A ladder of bounds on the lowest ¹A₁′, ³E′ and ¹E′ levels of two electrons on three charges 3/2 (equilateral triangle, R = 1 bohr)

Two electrons move in the continuum around fixed point charges: X(1), X(2) and X(3) form an equilateral triangle of side R, where R = 1. In atomic units Ĥ = h₁ + h₂ + 1/r₁₂, with h = −∇²/2 − (3/2)/r_X(1) − (3/2)/r_X(2) − (3/2)/r_X(3). Energies omit the Coulomb energy among the centres, 3·(9/4)/1 = 6.75. The point group is D3h, with X(1) at (0.58, 0, 0), X(2) at (−0.29, 0.50, 0) and X(3) at (−0.29, −0.50, 0). In each of the sectors ¹A₁′ (totally symmetric), ³E′ (transforming like x) and ¹E′, the levels are E₀ ≤ E₁ ≤ …, with each multiplet counted once. Enclose E₀.

Bounds are rounded outwards (lower ones and ρ down, upper ones up). Percentage gaps come from the printed numbers.

The simplest bound unites the centres. With the hydrogen-like g_A = −∇²/2 − 4.5/r_A, h = (1/3)g_X(1) + (1/3)g_X(2) + (1/3)g_X(3), so dropping the repulsion and filling each g's shells gives at least −20.25 for singlets (1s²) and −12.65625 for triplets (1s 2s). The states of h below −0.48 are counted by the eigenvalues above 1 of its Birman–Schwinger kernel. Expanding that in 1518 Sturmians, with a bound on the rest, shows that eigenvalue number 31 is at most 0.938, so there are only 30: 7×a₁′ + 6×e′ + 4×a₂″ + 3×e″ + a₂′. Gaussian orbitals |i⟩ approximate those, and 2×e′ + e″ + 2×a₁′ + a₂″ more allow for correlation. Bounds on their residuals prove h ≥ Σ eᵢ|i⟩⟨i| − 0.48(1 − P), where P projects on all 39. These are the main ones used below, with their radius about the centre of charge and their e:

orbital | √⟨r²⟩ | e
1a₁′ | 0.811 | −4.591
1e′ | 1.24 | −2.587
2a₁′ | 2.19 | −1.650
2e′ | 2.5 | −1.195
3e′ | 3.0 | −1.098
3a₁′ | 2.6 | −1.088
4a₁′ | 4.3 | −0.839
4e′ | 4.9 | −0.662

¹A₁′ has 9·10/2 (a₁′⊗a₁′) + 8·9/2 (e′⊗e′) + 5·6/2 (a₂″⊗a₂″) + 4·5/2 (e″⊗e″) + 1·2/2 (a₂′⊗a₂′) = 107 configurations. ³E′ has 9·8 (a₁′⊗e′) + 8·7/2 (e′⊗e′) + 8·1 (e′⊗a₂′) + 5·4 (a₂″⊗e″) + 4·3/2 (e″⊗e″) = 134 configurations. ¹E′ has 9·8 (a₁′⊗e′) + 8·9/2 (e′⊗e′) + 8·1 (e′⊗a₂′) + 5·4 (a₂″⊗e″) + 4·5/2 (e″⊗e″) = 146 configurations. Without repulsion a configuration has its bare energy, the sum of its e. A state with an electron outside P is only known to lie above −4.591 − 0.48 = −5.071, a ceiling on every bound from these orbitals. Bazley's projection restores part of the repulsion: by Cauchy–Schwarz, 1/r₁₂ is at least the operator that is (Q r₁₂ Q)⁻¹ on a set Q of configurations and 0 elsewhere, so that replacement lowers every level.

Alone in Q, a configuration is lifted by 1/⟨r₁₂⟩, which is less than its true ⟨1/r₁₂⟩, while the others stay at their bare energies. The lowest few are:

sector | configuration | bare | ⟨r₁₂⟩ | bare + 1/⟨r₁₂⟩ | ⟨1/r₁₂⟩
¹A₁′ | (1a₁′)² | −4.591 − 4.591 = −9.182 | 1.047 | −8.23 | 1.24
¹A₁′ | 1a₁′ 2a₁′ | −4.591 − 1.650 = −6.241 | 2.150 | −5.78 | 0.640
¹A₁′ | 1a₁′ 3a₁′ | −4.591 − 1.088 = −5.679 | 2.531 | −5.28 | 0.479
¹A₁′ | 1a₁′ 4a₁′ | −4.591 − 0.839 = −5.430 | 4.083 | −5.19 | 0.338
³E′ | 1a₁′ 1e′ | −4.591 − 2.587 = −7.178 | 1.532 | −6.53 | 0.756
³E′ | 1a₁′ 2e′ | −4.591 − 1.195 = −5.786 | 2.406 | −5.37 | 0.500
³E′ | 1a₁′ 3e′ | −4.591 − 1.098 = −5.689 | 2.885 | −5.34 | 0.419
³E′ | 1a₁′ 4e′ | −4.591 − 0.662 = −5.253 | 4.626 | −5.04 | 0.280
¹E′ | 1a₁′ 1e′ | −4.591 − 2.587 = −7.178 | 1.179 | −6.33 | 1.14
¹E′ | 1a₁′ 2e′ | −4.591 − 1.195 = −5.786 | 2.392 | −5.37 | 0.539
¹E′ | 1a₁′ 3e′ | −4.591 − 1.098 = −5.689 | 2.867 | −5.34 | 0.465
¹E′ | 1a₁′ 4e′ | −4.591 − 0.662 = −5.253 | 4.621 | −5.04 | 0.295

With Q made of all configurations of the lowest orbitals (37 s in all), each sector's first two levels are bounded as follows:

orbitals | size of Q in ¹A₁′ | E₀ ≥ | E₁ ≥ | size of Q in ³E′ | E₀ ≥ | E₁ ≥ | size of Q in ¹E′ | E₀ ≥ | E₁ ≥
1 | 1 | −8.227 | −6.241 | 0 | −7.178 | −5.786 | 0 | −7.178 | −5.786
3 | 2 | −8.196 | −6.241 | 1 | −6.526 | −5.786 | 2 | −6.327 | −5.786
4 | 3 | −8.191 | −6.241 | 1 | −6.526 | −5.786 | 2 | −6.327 | −5.786
5 | 5 | −8.169 | −5.749 | 2 | −6.515 | −5.786 | 3 | −6.327 | −5.786
9 | 10 | −8.162 | −5.743 | 9 | −6.502 | −5.376 | 12 | −6.296 | −5.361
13 | 16 | −8.160 | −5.743 | 14 | −6.501 | −5.376 | 18 | −6.293 | −5.361
18 | 30 | −8.154 | −5.729 | 32 | −6.497 | −5.369 | 37 | −6.289 | −5.354
30 | 66 | −8.149 | −5.724 | 78 | −6.493 | −5.367 | 87 | −6.283 | −5.352
36 | 85 | −8.126 | −5.716 | 114 | −6.475 | −5.355 | 126 | −6.226 | −5.337
39 | 107 | −8.082 | −5.687 | 134 | −6.461 | −5.353 | 146 | −6.217 | −5.335

For a normalized ψ of K symmetrized correlated Gaussians, λ = ⟨Ĥ⟩ is an upper bound and r = (Ĥ − λ)ψ is the residual. If λ < ρ ≤ E₁, then (Ĥ − E₀)(Ĥ − ρ) ≥ 0, which gives Temple's E₀ ≥ λ − ‖r‖²/(ρ − λ). Even with half its kinetic energy, h is certified to stay above −6.1. So with T the electrons' kinetic energy and any s > 0, Ĥ + c ≥ (T + s)/2 for c = 12.2 + s/2. Dividing the product by Ĥ + c discounts the residual's short wavelengths, and gives the weighted bound E₀ ≥ λ − μ(ρ + c)/(ρ − λ) for a certified μ ≥ 2⟨r|(T + s)⁻¹|r⟩. Both norms are rounded up far enough to cover the rounding of λ.

¹A₁′ has ρ = −5.687, s = 2 and c = 13.2:

K | λ | ‖r‖² | μ | Temple's bound | weighted bound | seconds
2 | −7.979 | 5.01 | 0.125 | −10.17 | −8.389 | 0.2
4 | −8.013 | 3.07 | 0.0347 | −9.34 | −8.126 | 0.4
8 | −8.0251 | 1.89 | 0.00831 | −8.834 | −8.0519 | 0.9
16 | −8.02789 | 0.632 | 0.000874 | −8.298 | −8.03070 | 1.9
32 | −8.028185 | 0.266 | 9.35×10⁻⁵ | −8.142 | −8.028486 | 5.5
64 | −8.0282165 | 0.0929 | 5.98×10⁻⁶ | −8.0679 | −8.0282357 | 16
128 | −8.02821832 | 0.0450 | 7.73×10⁻⁷ | −8.0475 | −8.02822081 | 50

In the last row ρ − λ = 2.34121832, so the weighted bound subtracts 7.73×10⁻⁷·7.513/2.34121832 ≤ 0.00000249.

³E′ has ρ = −5.353, s = 2 and c = 13.2:

K | λ | ‖r‖² | μ | Temple's bound | weighted bound | seconds
2 | −6.354 | 4.64 | 0.183 | −10.99 | −7.789 | 0.2
4 | −6.415 | 3.03 | 0.0654 | −9.27 | −6.899 | 0.3
8 | −6.441 | 1.62 | 0.0152 | −7.93 | −6.551 | 0.7
16 | −6.4469 | 1.16 | 0.00423 | −7.51 | −6.4773 | 2.1
32 | −6.44839 | 0.440 | 0.000528 | −6.851 | −6.45218 | 4.5
64 | −6.448583 | 0.180 | 5.38×10⁻⁵ | −6.613 | −6.448969 | 11
128 | −6.4486002 | 0.0746 | 8.44×10⁻⁶ | −6.5167 | −6.4486607 | 44

In the last row ρ − λ = 1.0956002, so the weighted bound subtracts 8.44×10⁻⁶·7.847/1.0956002 ≤ 0.0000605.

¹E′ has ρ = −5.335, s = 2 and c = 13.2:

K | λ | ‖r‖² | μ | Temple's bound | weighted bound | seconds
2 | −6.028 | 4.58 | 0.251 | −12.64 | −8.877 | 0.2
4 | −6.116 | 3.94 | 0.110 | −11.17 | −7.224 | 0.3
8 | −6.151 | 2.56 | 0.0326 | −9.29 | −6.466 | 0.8
16 | −6.1640 | 1.38 | 0.00611 | −7.83 | −6.2220 | 2.0
32 | −6.1660 | 0.522 | 0.00113 | −6.795 | −6.1767 | 5.1
64 | −6.16649 | 0.266 | 0.000135 | −6.487 | −6.16777 | 15
128 | −6.166538 | 0.0992 | 2.29×10⁻⁵ | −6.286 | −6.166755 | 47

In the last row ρ − λ = 0.831538, so the weighted bound subtracts 2.29×10⁻⁵·7.865/0.831538 ≤ 0.000217.

Here are the lower bounds together. In brackets is each one's gap to the best upper bound, relative to the ionization energy (the ion's ground energy, from a separate trial function, less this level's upper bound: −4.590 + 8.028 = 3.438 for ¹A₁′, −4.590 + 6.448 = 1.858 for ³E′, −4.590 + 6.166 = 1.576 for ¹E′).

method | ¹A₁′ | ³E′ | ¹E′
united centres | −20.25 (355%) | −12.657 (334%) | −20.25 (894%)
bare | −9.182 (34%) | −7.178 (39%) | −7.178 (64%)
Bazley, one configuration | −8.227 (5.8%) | −6.526 (4.2%) | −6.330 (10%)
Bazley, 39 orbitals | −8.082 (1.6%) | −6.461 (0.67%) | −6.217 (3.2%)
Temple | −8.0475 (0.56%) | −6.5167 (3.7%) | −6.286 (7.6%)
weighted | −8.02822081 (0.000072%) | −6.4486607 (0.0033%) | −6.166755 (0.014%)
E₀ ∈ | [−8.02822081, −8.02821832] | [−6.4486607, −6.4486002] | [−6.166755, −6.166538]

³E′ − ¹A₁′ is in [1.57955762, 1.57962061], and the first row whose bound on ³E′ proves that order is "bare". ¹E′ − ¹A₁′ is in [1.86146332, 1.86168281], and the first row whose bound on ¹E′ proves that order is "bare". Adding 6.75 for the centres puts ¹A₁′ above −1.279, at least 0.971 above separated centres with one 1s electron on a charge 3/2 and one 1s electron on another charge 3/2 (−9/8 − 9/8 = −2.25). Adding 6.75 for the centres puts ³E′ above 0.301, at least 2.551 above separated centres with one 1s electron on a charge 3/2 and one 1s electron on another charge 3/2. The lowest triplet is ³E′, as the same methods give ³A₂″ ≥ −5.976, ³A₁′ ≥ −5.748, ³E″ ≥ −5.275 and at least −5.071 in every other sector. The last trial functions have these means, which are not bounds (Σ runs over the electrons, and equivalent centres are averaged):

state | kinetic energy | r₁₂ | 1/r₁₂ | Σ1/r_X(1)
¹A₁′ | 3.481 | 1.18 | 1.072 | 2.796
³E′ | 3.921 | 1.65 | 0.699 | 2.460
¹E′ | 3.563 | 1.49 | 0.884 | 2.358